Two-sided bounds on the ionization energies of NaBr

NaBr has a bond of 2.51 Å, with z pointing from Na to Br. Ĥ is the Coulomb Hamiltonian of 8 electrons (38 more are frozen) in 9 orbitals: 10σ² 11σ² 5π⁴ of Hartree–Fock (RHF) in cc-pVTZ, and the span of their 5 most occupied MP2 natural virtuals. Its rounded integrals define a finite-basis problem, not the continuum one. Energies are in eV, with totals counted from E(RHF) = −2734.405 Eh. The Fock levels are 10σ −24.00 (91% on Br), 11σ −9.45 (95% on Br), 5π −8.96 (97% on Br), 6π 17.25, 12σ 17.72 and 2δ 19.42. Percentages are uncertified weights of orbitals on atoms and, below, of vectors in excitations i → a of the RHF determinant (only the largest are listed).

ψ is the lowest of 1380 ¹A₁ states (in C₂v). Bound the vertical ionization energies I₁ ≤ I₂ ≤ …, counted within each symmetry, to ²B₂ and ²A₁ states of NaBr⁺ in the same orbitals, with trial spaces of up to n + 1 holes and n particles (1h, 2h1p, …) and sharp floors under higher levels. Bounds are rounded outwards. Widths are taken from the printed bounds; other table entries, intermediate steps and diagnostics use unrounded values.

As exceptions, the intervals for I + ε and comparisons between bounds come from the printed numbers. In the tables, the Ritz value θ₁ is an upper bound, and so is rounded up.

A converged Temple bound fixes ψ's energy at −2.3827. Counted from there, Ritz values θ_j are upper bounds on I_j. Let W be the Gram matrix of their residuals, with W₁₁ = σ₁². Let β_m be level m + 1, rounded down after an untimed diagonalization and proved by a Cholesky factorization, so that I_(m+1) ≥ β_m. If θ_m < β_m, the eigenvalues of the m×m matrix θ_j δ_jk − W_jk/√((β_m − θ_j)(β_m − θ_k)) are lower bounds on I₁ to I_m (Lehmann; Temple for m = 1).

²B₂ has 1512 states, beginning with 95% 5π hole, 80% 5π² → 6π, 89% 5π² → 6π and 41% 5π² → 6π, and β₁ = 25.05, β₂ = 26.12 and β₃ = 26.32. The bare 5π hole has θ = 8.963 + 2.383, and 20% of its variance is from 2h1p terms; its largest part is 18% 11σ 5π² → 6π 2δ. At 4h3p, θ₁ = 9.186, θ₂ = 25.089, W₁₁ = 2.544, W₂₂ = 2.412 and |W₁₂| = 0.01128. Temple gives I₁ ≥ 9.186 − 2.544/(25.05 − 9.186) ≈ 9.02. For m = 2 the diagonal is 9.186 − 2.544/16.934 = 9.04 and 25.089 − 2.412/1.031 = 22.75, and the coupling 0.01128/√(16.934×1.031) = 0.00270, so I₁ ≥ 9.03 and I₂ ≥ 22.75.
space | size | ms | θ₁ | σ₁ | I₁ ≥ (m = 1) | I₁ ≥ (m = 2) | I₁ ≥ (m = 3) | I₂ without β₁
1h | 1 | 2 | 11.35 | 10.1 | 3.92 | – | – | –
2h1p | 21 | 7 | 10.83 | 8.95 | 5.18 | – | – | ≤ 26.76
3h2p | 156 | 9 | 9.24 | 2.47 | 8.84 | −75.54 | – | [8.86, 25.79]
4h3p | 546 | 39 | 9.19 | 1.60 | 9.02 | 9.03 | 9.03 | [22.75, 25.09]
5h4p | 1071 | 190 | 9.1574 | 0.275 | 9.1526 | 9.1529 | 9.1529 | [24.75, 25.07]
6h5p | 1407 | 460 | 9.1568 | 0.0915 | 9.1562 | 9.1562 | 9.1562 | [25.0553, 25.0576]
At 3h2p, m = 2 is 210 times looser than Temple.

²A₁ has 1536 states, beginning with 95% 11σ hole, 66% 10σ hole, 87% 11σ 5π → 6π and 55% 11σ 5π → 6π, and β₁ = 20.39, β₂ = 26.08 and β₃ = 26.18. The bare 11σ hole has θ = 9.451 + 2.383, and 20% of its variance is from 2h1p terms; its largest part is 29% 11σ 5π² → 2δ². At 2h1p, Temple gives I₁ ≥ 11.278 − 8.972²/(20.39 − 11.278) ≈ 2.44.
space | size | ms | θ₁ | σ₁ | I₁ ≥ (m = 1) | I₁ ≥ (m = 2) | I₁ ≥ (m = 3) | I₂ without β₁
1h | 2 | 6 | 11.84 | 10.1 | −0.20 | – | – | ≤ 26.39
2h1p | 24 | 11 | 11.28 | 8.97 | 2.44 | 2.33 | – | [6.09, 22.08]
3h2p | 162 | 11 | 9.70 | 2.51 | 9.10 | 9.30 | – | [16.10, 20.87]
4h3p | 556 | 39 | 9.65 | 1.61 | 9.40 | 9.48 | −7.89 | [19.89, 20.44]
5h4p | 1086 | 180 | 9.6165 | 0.282 | 9.6090 | 9.6115 | 9.6116 | [20.350, 20.398]
6h5p | 1428 | 420 | 9.6158 | 0.0962 | 9.6149 | 9.6152 | 9.6152 | [20.3910, 20.3945]
At 5h4p, m = 3 is 1.5 times as tight as Temple. At 4h3p, m = 3 is 70 times looser than Temple.

The best bounds, including those from β, compare with Koopmans' theorem (ε is the Fock level, as rounded) as follows, for the distinct tabulated levels enclosed to within 2 eV:
state | largest part | I | width/I | Koopmans' −ε | I + ε
1 ²B₂ | 95% 5π hole | [9.1562, 9.1568] | 0.0066% | 8.96 | [0.1962, 0.1968]
1 ²A₁ | 95% 11σ hole | [9.6152, 9.6158] | 0.0062% | 9.45 | [0.1652, 0.1658]
2 ²A₁ | 66% 10σ hole | [20.3910, 20.3945] | 0.017% | 24.00 | [−3.6090, −3.6055]
2 ²B₂ | 80% 5π² → 6π | [25.0553, 25.0576] | 0.0092% | – | –